Weighted clusters for the spin-1/2 Heisenberg model on the breathing kagome lattice, J = (−1, 0.5)

Spins 1/2 sit on the infinite breathing kagome lattice. Its 2D cell has three sites (A1 to A3), and A2(1,−1) is A2 shifted by (1,−1) cells. Each cell's six bonds form two symmetry classes:
class 1, J₁ = −1: A1–A2, A1–A3, A2–A3 (making triangles)
class 2, J₂ = 0.5: A1–A2(1,−1), A1–A3(0,−1), A2–A3(−1,0) (making triangles)
H = Σ J Sᵢ·Sⱼ counts each bond once, with ħ = 1. Bound the ground-state energy per site, e.

Bounds are rounded outwards (lower ones down, upper ones up), and a tiny safety margin can shift even round values. Unless stated otherwise, gaps and percentages come from the printed numbers.

Let c₁, c₂ be the means of ⟨S·S⟩ over each class. Then e = −c₁ + 0.5 c₂. Adding angular momenta shows −c₁ ≥ −1/4 on a bond and 3c₂ ≥ −3/4 on a triangle (A1, A3(0,−1), A2(1,−1)). Multiplying by 1 and 1/6 and summing gives e ≥ −0.3750.

Any state bounds e from above. These repeat a unit along the given cell vectors, perhaps with commuting or disjoint gates on top, so that interval arithmetic can evaluate them on the infinite lattice.
optimized unit | repeated by | e ≤
nine unentangled spins | (1,1) (1,−2) | −0.3125 + 10⁻⁶
nine spins with 18 commuting gates exp(−iθSᶻSᶻ), one a bond, in local axes | (1,1) (1,−2) | −0.3271
one 15-site and one 3-site cluster | (3,−3) (1,1) | −0.3287
one 15-site and one 3-site cluster joined by four 3-site gates | (3,−3) (1,1) | −0.3289

For Anderson's cluster bound, spread one cell's total couplings, −3 for c₁ and 1.5 for c₂, over the matching terms in a cluster, to make an operator W. Averaged over its symmetry copies, ⟨W⟩ = 3e in the ground state, so e ≥ λ/3 for its lowest eigenvalue λ. The weights can be tuned, and other terms added with weights that cancel over equivalent places, since neither changes that average. These are five of 46 clusters tried with tuned weights, each the best trade-off of bound and simplicity in its size range, except II, picked as a weaker contrast:
I, A1 with its four neighbours: A1, A2, A3, A3(0,−1), A2(1,−1)
II, a hexagon: A1, A2, A3(−1,0), A1(−1,0), A2(0,−1), A3(0,−1)
III, a class-2 triangle with five of its six neighbours: A1, A3(0,−1), A2(1,−1), A2, A3, A1(0,−1), A2(0,−1), A1(1,−1)
IV, a class-2 triangle with its six neighbours and two further sites: A1, A3(0,−1), A2(1,−1), A2, A3, A1(0,−1), A2(0,−1), A1(1,−1), A3(1,−1), A2(1,−2), A3(0,−2)
V, A1 with its four neighbours and eight further sites: A1, A2, A3, A3(0,−1), A2(1,−1), A2(0,−1), A3(1,−1), A1(0,−1), A1(1,−1), A2(1,0), A3(−1,0), A1(0,1), A1(−1,1)

The table has certified lower bounds on e, with the number of free weights in brackets. The gap is from a row's best bound to the best trial state's energy, relative to that energy's magnitude, 0.3289.
cluster | sites | bonds by class | equal weights | tuned weights | added pair terms | added four-site terms | gap | seconds
I | 5 | 3+3 | −0.3751 | −0.3634 (2) | none free | none free | 10% | <0.1
II | 6 | 3+3 | −0.4828 | none free | none free | none free | 47% | <0.1
III | 8 | 7+3 | −0.3640 | −0.3593 (8) | −0.3580 (21) | −0.3567 (159) | 8.5% | 0.6
IV | 11 | 9+6 | −0.3651 | −0.3537 (13) | −0.3509 (41) | not run | 6.7% | 3
V | 13 | 9+9 | −0.3677 | −0.3505 (8) | −0.3480 (28) | not run | 5.8% | 2
On V, tuned weights close 44% of the gap from −0.3677 and added pair terms 6.4%. The 5 sites of I beat the 6 of II by 0.1194.

Number the sites of V from 1 to 13. Each row's terms share its weight evenly.
for | terms | equal weight | mean in a ground state of that W | tuned weight
c₁ | 1–2, 1–3 | −2/3 | 0.248 | −1.586
c₁ | 2–3 | −1/3 | 0.250 | −0.103
c₁ | 4–6, 5–7 | −2/3 | 0.248 | −0.845
c₁ | 4–8, 5–9 | −2/3 | 0.248 | −0.845
c₁ | 6–8, 7–9 | −2/3 | 0.250 | 0.379
c₂ | 1–4, 1–5 | 1/3 | −0.215 | 0.719
c₂ | 2–11, 3–10 | 1/3 | 0.000 | 0.189
c₂ | 2–13, 3–12 | 1/3 | 0.000 | 0.189
c₂ | 4–5 | 1/6 | −0.215 | 0.292
c₂ | 10–12, 11–13 | 1/3 | −0.750 | 0.111
Equal weights let c₂ be −0.750 on 10–12 but 0.000 on the equivalent 2–11. Tuning gives these two terms the weights 0.056 and 0.095, and both means become −0.214 in a mixture of the tuned W's lowest states. For total Sᶻ = 1/2, 3/2, 5/2, 7/2, 9/2, W's lowest levels are −1.0515, −1.0513, −1.0512, −1.0288, −0.8689, and no other sector goes below the least of them. With these rounded weights, interval Cholesky factorization proves W ≥ −1.0515, so e ≥ −0.3505.

That optimum still tells apart operators that the lattice makes equivalent. Added terms equalize the sets (a), (b) and (c) in turn, each the best of up to four tried, using eleven of the 20 further free weights.
set | added terms | mean just before its turn | weight
(a) | S·S on 2–7, 3–6 | −0.150 | 0.009
(a) | S·S on 2–8, 3–9 | −0.150 | −0.015
(a) | S·S on 6–9, 7–8 | −0.226 | −0.023
(a) | S·S on 8–11, 9–10 | 0.061 | 0.029
(b) | S·S on 1–6, 1–7 | −0.166 | 0.05
(b) | S·S on 1–10, 1–11 | −0.162 | −0.013
(b) | S·S on 2–4, 3–5 | −0.167 | 0.002
(b) | S·S on 2–12, 3–13 | −0.174 | −0.076
(b) | S·S on 4–9, 5–8 | −0.178 | 0.012
(b) | S·S on 6–11, 7–10 | −0.096 | 0.025
(c) | S·S on 2–6, 3–7 | −0.156 | −0.032
(c) | S·S on 4–11, 5–10 | −0.132 | 0.049
(c) | S·S on 8–9 | −0.194 | −0.027
(c) | S·S on 12–13 | −0.076 | 0.01
The ten earlier weights are now −1.374, −0.491, −0.61, −0.825, 0.3, 0.643, 0.244, 0.233, 0.277, 0.103. With this rounding, W ≥ −1.0452, so e ≥ −0.3484, a gain of 0.0021. With unrounded weights, the three steps bring 37%, 37% and 26% of the gain. The table's −0.3480 comes from a separate certificate, with all 28 free weights tuned to seven decimals.

The best lower bound is the table's entry for V with added pair terms, whose certificate isn't printed. So −0.3480 ≤ e ≤ −0.3289, which is 0.0164 to 0.0355 below the unentangled state's −0.3125. Diagonalizing 18 sites with periods (3,−3) (1,1) gives an uncertified −0.3458.
uncertified mean | optimum of cluster V | best trial state | difference × coefficient in e
c₁ | 0.2423 | 0.2376 | 0.0047
c₂ | −0.2113 | −0.1825 | 0.0144
The last column adds up to 0.0191, which is cluster V's gap.

Retuning cluster V, without added terms, at other values of J₂ gives these bounds, beside its uncertified means:
J₂ | e ≥ | c₁ | c₂
−0.1 | −0.2751 | 0.25 | 0.25
0.1 | −0.2688 | 0.25 | −0.19
0.3 | −0.3085 | 0.25 | −0.20
0.7 | −0.3941 | 0.24 | −0.22
0.9 | −0.4389 | 0.23 | −0.23
1.3 | −0.5310 | 0.23 | −0.23
Used as a trial state at another J₂, the original ground state has energy e + (c₂)(J₂ − 0.5), which can't be below that row's bound. Since e ≤ −0.3289, J₂ = 1.3 gives c₂ ≥ (−0.5310 + 0.3289)/0.8 ≥ −0.253 and J₂ = 0.1 gives c₂ ≤ (−0.2688 + 0.3289)/(−0.4) ≤ −0.150.